Consistent marginals for the spin-(½, 1) Heisenberg two-leg ladder with four-spin exchange

Each cell n ∈ ℤ has spins aₙ and bₙ of lengths ½ and 1 (ħ = 1), and

H = Σₙ [aₙ·aₙ₊₁ + bₙ·bₙ₊₁ − aₙ·bₙ + 0.5 (aₙ·aₙ₊₁)(bₙ·bₙ₊₁)].

Bound the ground-state energy per cell, e, by requiring a cluster's density matrix to look translation invariant.

Gaps and percentages come from the printed, rounded numbers, unless stated otherwise.

On the consecutive sites b₁, a₂, b₂, a₃, b₃ (written b₁…b₃), sharing each term equally among its copies gives

K = a₂·a₃ + (1/2) [b₁·b₂ + b₂·b₃ + (a₂·a₃)(b₂·b₃)] − (1/2) (a₂·b₂ + a₃·b₃),

whose translates add up to H. The lowest sectors of K begin at −1.751 for total spin 0 (4 multiplets), −2.1164 for 1 (9) and −1.761 for 2 (8). So e ≥ −2.1164 (bounds are verified and rounded outwards). Averaged over translations, the true state has the same reduced density matrix (marginal) on b₁a₂b₂ and b₂a₃b₃, and minimizing ⟨K⟩ under that condition raises the bound to −2.0236. To see what matters, each row below requires one more operator to have the same mean on all its copies in the cluster. Each was picked for its gain and simplicity, from up to 13 tried at that step.

operator | copies' means in the previous optimal density matrix | e ≥ | part of the full gain so far | lost if only this row is dropped (from unrounded values)
bₙ·bₙ₊₁ | −1.74, −1.04 | −2.0624 | 58% | 9%
bₙ·aₙ₊₁ | −0.68, −0.46 | −2.0395 | 83% | 25%
{bₙ·bₙ₊₁, bₙ₊₁·aₙ₊₁} (anticommutator) | −1.176, −1.244 | −2.0277 | 96% | 14%
(bₙ·bₙ₊₁)² | 2.550, 2.590 | −2.0253 | 98% | 3%

The multipliers of these conditions add terms that cancel between translates. Rounded, they give the certificate

K′ = a₂·a₃ + b₂·b₃ − 0.5 a₂·b₂ − 0.5 a₃·b₃ + 0.5 (a₂·a₃)(b₂·b₃) − 0.6 b₁·a₂ + 0.6 b₂·a₃ + 0.4 {b₁·b₂, b₂·a₂} − 0.4 {b₂·b₃, b₃·a₃} − 0.1 (b₁·b₂)² + 0.1 (b₂·b₃)².

The lowest sectors of K′ begin at −1.984 for total spin 0, −2.0273 for 1 and −1.923 for 2. So e ≥ −2.0273. The last row's −2.0253 uses the multipliers before rounding, and the full −2.0236 uses all the conditions, in separate certificates.

Matrix-product states of bond dimension χ give e ≤ −1.842 (χ = 2), −1.898 (χ = 4), −1.927 (χ = 8), −1.933 (χ = 16) and −1.934 (χ = 32). The best product state found has −1.625, so the correlation energy is about 0.309. The table's three lower bounds impose no condition, equal means for the terms of H, and equal marginals. The gap from the third to −1.934 is given relative to the correlation energy.

best cluster tried of each length | states | no condition | terms of H | marginals | gap | time
a₁…b₂ | 36 | −2.265 | −2.265 | −2.265 | 107% | 0.06 s
b₁…b₃ | 108 | −2.1164 | −2.060 | −2.0236 | 29% | 0.09 s
a₁…b₃ | 216 | −2.034 | −2.033 | −1.996 | 20% | 0.1 s
a₁…a₄ | 432 | −2.118 | −2.033 | −1.995 | 20% | 0.2 s
a₁…b₄ | 1296 | −2.034 | −2.012 | −1.995 | 20% | 0.4 s
b₁…b₅ | 3888 | −2.027 | −1.981 | −1.963 | 9.4% | 7 s

Hence −1.963 ≤ e ≤ −1.934. The lower bound comes from the marginals on b₁…b₅, by a separate certificate that is not printed. On b₁…b₅, operators outside H close 38% of the gap left at −1.981.

uncertified mean | optimum on 5 spins | on 9 | trial state
aₙ·aₙ₊₁ | −0.506 | −0.383 | −0.368
bₙ·bₙ₊₁ | −1.441 | −1.360 | −1.319
aₙ·bₙ | 0.460 | 0.464 | 0.466
(aₙ·aₙ₊₁)(bₙ·bₙ₊₁) | 0.769 | 0.486 | 0.438
bₙ·aₙ₊₁ | −0.567 | −0.545 | −0.529
{bₙ·bₙ₊₁, bₙ₊₁·aₙ₊₁} | −1.230 | −1.184 | −1.153
(bₙ·bₙ₊₁)² | 2.565 | 2.449 | 2.383

The optimum has entropy 1.63 bits on b₁…b₃ but 2.35 on b₁a₂b₂, a drop that no translation-invariant state can have. On b₁…b₅ the drop is 0.58 bits.

With coefficient g on O = (aₙ·aₙ₊₁)(bₙ·bₙ₊₁), equal marginals within a₁…b₄ and freshly optimized trial states with χ ≤ 16 give:

g | e ≥ | e ≤ | product state | gap | ⟨O⟩ at the optimum | in the trial state
0.25 | −2.136 | −2.049 | −1.688 | 24% | 0.593 | 0.490
0.5 | −1.995 | −1.933 | −1.625 | 20% | 0.530 | 0.438
0.75 | −1.872 | −1.833 | −1.563 | 14% | 0.446 | 0.358
1 | −1.826 | −1.756 | −1.500 | 27% | −0.198 | 0.233
1.5 | −1.953 | −1.846 | −1.379 | 23% | −0.293 | −0.262